Free energy of the Ising antiferromagnet in a field on a two-dimensional net with coordination 3, 5 and 6

The infinite net has sites A, B, C and D in each cell (x,y). The bonds are A–B, A–C, A–C(0,−1), B–C, B–D, B–D(1,0), B–D(0,−1), B–D(1,−1), C–D, C–D(1,0) and their translates, where a bare letter means cell 0. Each site has a spin + or −, and δᵢⱼ is 1 for equal spins and 0 otherwise, while uᵢ is 1 for + and 0 for −. The Boltzmann weight has a factor (2/3)^δᵢⱼ for each bond and (3/2)^uᵢ for each site. Up to a shift of the energy's zero, that is H = −ΣJσᵢσⱼ − hΣσᵢ with βJ = −0.203 and βh = 0.203. Z sums these weights on a box of N sites with free boundaries. Bound p = lim (ln Z)/N, which is −βf per site.

Bounds are rounded outwards (lower ones down, upper ones up). Gaps and percentages come from the printed numbers.

Give the states +, − independent probabilities (4/7, 3/7) on A and D; (8/15, 7/15) on B; (6/11, 5/11) on C. By Gibbs–Bogoliubov, p is at least any state's entropy plus its mean log weight, here 0.6864 + 1.2632 ln(2/3) + 0.5554 ln(3/2), so p ≥ 0.3994.

Order the sites by y, then x, then letter, and write the weight as a product of one factor W per site, which depends on that site and on a few earlier ones, its shield. Summing over the last site turns its W into a number R(shield), and so on backwards, so each site multiplies Z by between min R and max R. Moving a positive factor from some sites in one W to their translates in another leaves p unchanged, and can make R more even. Each site is numbered 0, and its shield 1, 2, … is the first k of its list, but always includes those before the semicolon, with which it interacts.
A: C(0,−1); D(1,−1), D(0,−1), C(−1,0), B(−1,0), D(2,−1), D(−1,0), C(1,−1), D(3,−1)
B: A, D(1,−1), D(0,−1); C(−1,0), B(−1,0), D(2,−1), D(−1,0), C(1,−1), D(3,−1)
C: B, A; C(−1,0), B(−1,0), D(2,−1), D(1,−1), D(−1,0), C(1,−1), D(3,−1)
D: C, B, C(−1,0), B(−1,0); D(−1,0), D(−2,0), D(2,−1), D(1,−1), C(−2,0)

With nothing moved, only the sites that interact with site 0 matter.
A: W = (2/3)^(−u₀ + δ₀₁), so R(+) = 2, R(−) = 3/2 + 2/3 = 13/6.
B: W = (2/3)^(−u₀ + δ₀₁ + δ₀₂ + δ₀₃), so R(++−) = R(+−+) = R(−++) = 2×2/3 = 4/3, R(−−−) = 3/2 + 8/27 = 97/54, and otherwise R = 13/9.
C: W = (2/3)^(−u₀ + δ₀₁ + δ₀₂), so R(++) = R(+−) = R(−+) = 2/3 + 1 = 5/3, R(−−) = 3/2 + 4/9 = 35/18.
D: W = (2/3)^(−u₀ + δ₀₁ + δ₀₂ + δ₀₃ + δ₀₄), so R(++++) = R(+−−−) = R(−+−−) = R(−−+−) = R(−−−+) = 8/27 + 1 = 35/27, R(−−−−) = 3/2 + 16/81 = 275/162, and otherwise R = 10/9.
Hence 2 × 4/3 × 5/3 × 10/9 ≤ e^(4p) ≤ 13/6 × 97/54 × 35/18 × 275/162, and 0.399 ≤ p ≤ 0.639.

At k = 1, move factors from 1,2 of C to 0,1 of B; 1 of A to 0 of C; 2 of B to 0 of D; 3 of B to 0 of D; 2 of D to 0 of B; 4 of D to 0 of B and 1 of D to 0 of C.
A: W = (2/3)^(−u₀ + δ₀₁) · (12/11)^u₁, so R(+) = 2×12/11 = 24/11, R(−) = 3/2 + 2/3 = 13/6.
B: W = (2/3)^(−u₀ + δ₀₁ + δ₀₂ + δ₀₃) · (8/7)^δ₀₁ · (14/13)^(u₂ + u₃) · (15/16)^(2u₀), so R(+++) = 0.518 + 1.160 = 1.678, R(++−) = R(+−+) = 0.721 + 0.718 = 1.439, R(+−−) = 1.0045 + 0.4444 ≈ 1.449, R(−++) = 0.6795 + 0.8836 ≈ 1.563, R(−+−) = R(−−+) = 0.947 + 0.547 = 1.494, R(−−−) = 1.318 + 0.339 = 1.657.
C: W = (2/3)^(−u₀ + δ₀₁ + δ₀₂) · (7/8)^δ₁₂ · (11/12)^u₀ · (15/16)^u₀, so R(++) = 0.501 + 0.875 = 1.376, R(+−) = R(−+) = 0.859 + 0.667 = 1.526, R(−−) = 1.128 + 0.389 = 1.517.
D: W = (2/3)^(−u₀ + δ₀₁ + δ₀₂ + δ₀₃ + δ₀₄) · (13/14)^(2u₀) · (16/15)^(u₁ + u₂ + u₄), so R(++++) = 0.310 + 1.214 = 1.524, R(+++−) = R(+−++) = R(−+++) = 1.195, R(++−+) = 1.274, R(++−−) = R(+−−+) = R(−+−+) = 1.160, R(+−+−) = R(−++−) = R(−−++) = 0.613 + 0.474 = 1.087, R(+−−−) = R(−+−−) = R(−−−+) = 1.236, R(−−+−) = 1.159, R(−−−−) = 1.491.
Hence, rounding outwards, 13/6 × 1.439 × 1.376 × 1.087 ≤ e^(4p) ≤ 24/11 × 1.678 × 1.527 × 1.524, and 0.384 ≤ p ≤ 0.536.

Next, arbitrary moved factors are optimized for each side separately, the lower one by a local search. The upper bound is then the Markov entropy decomposition, which replaces the entropy per site by that of a site given its shield. Gaps are relative to Δ = p − 0.3890, the gain over uniformly random states, which is 0.0575 at the midpoint of the best bounds.
k | shield states | p ≥ | p ≤ | gap/Δ | time
1 | 30 | 0.421 | 0.488 | 117% | 0.1 s
2 | 32 | 0.421 | 0.472 | 89% | 0.1 s
3 | 40 | 0.422 | 0.472 | 87% | 0.1 s
4 | 64 | 0.430 | 0.464 | 59% | 0.2 s
5 | 128 | 0.4412 | 0.4513 | 18% | 0.2 s
6 | 256 | 0.4438 | 0.4492 | 9.4% | 0.3 s
7 | 512 | 0.4453 | 0.4478 | 4.3% | 0.6 s
8 | 1,024 | 0.44606 | 0.44696 | 1.6% | 2 s
9 | 2,048 | 0.44622 | 0.44678 | 0.97% | 7 s

The Bethe approximation, 0.4496, lies 4.9% of Δ above the best upper bound. At k = 7, the upper bound is 0.639 with nothing moved, 0.5391 with one-site factors, 0.4491 with pairs, 0.4484 with triples and 0.4478 with four-site factors, as with all factors.

The local distribution that attains the k = 9 upper bound has, uncertified, ⟨δᵢⱼ⟩ = 0.410 and ⟨uᵢ⟩ = 0.547, against 0.505 and 0.555 in the product state. With the weight (3/2)^(uᵢ) changed to w^(uᵢ), w = 10/7 gives p ≤ 0.42024 and w = 63/40 gives p ≤ 0.47360. As p is convex in ln w, with slope ⟨uᵢ⟩, chords to p ≥ 0.44622 prove 0.532 ≤ ⟨uᵢ⟩ ≤ 0.562, averaged over sites.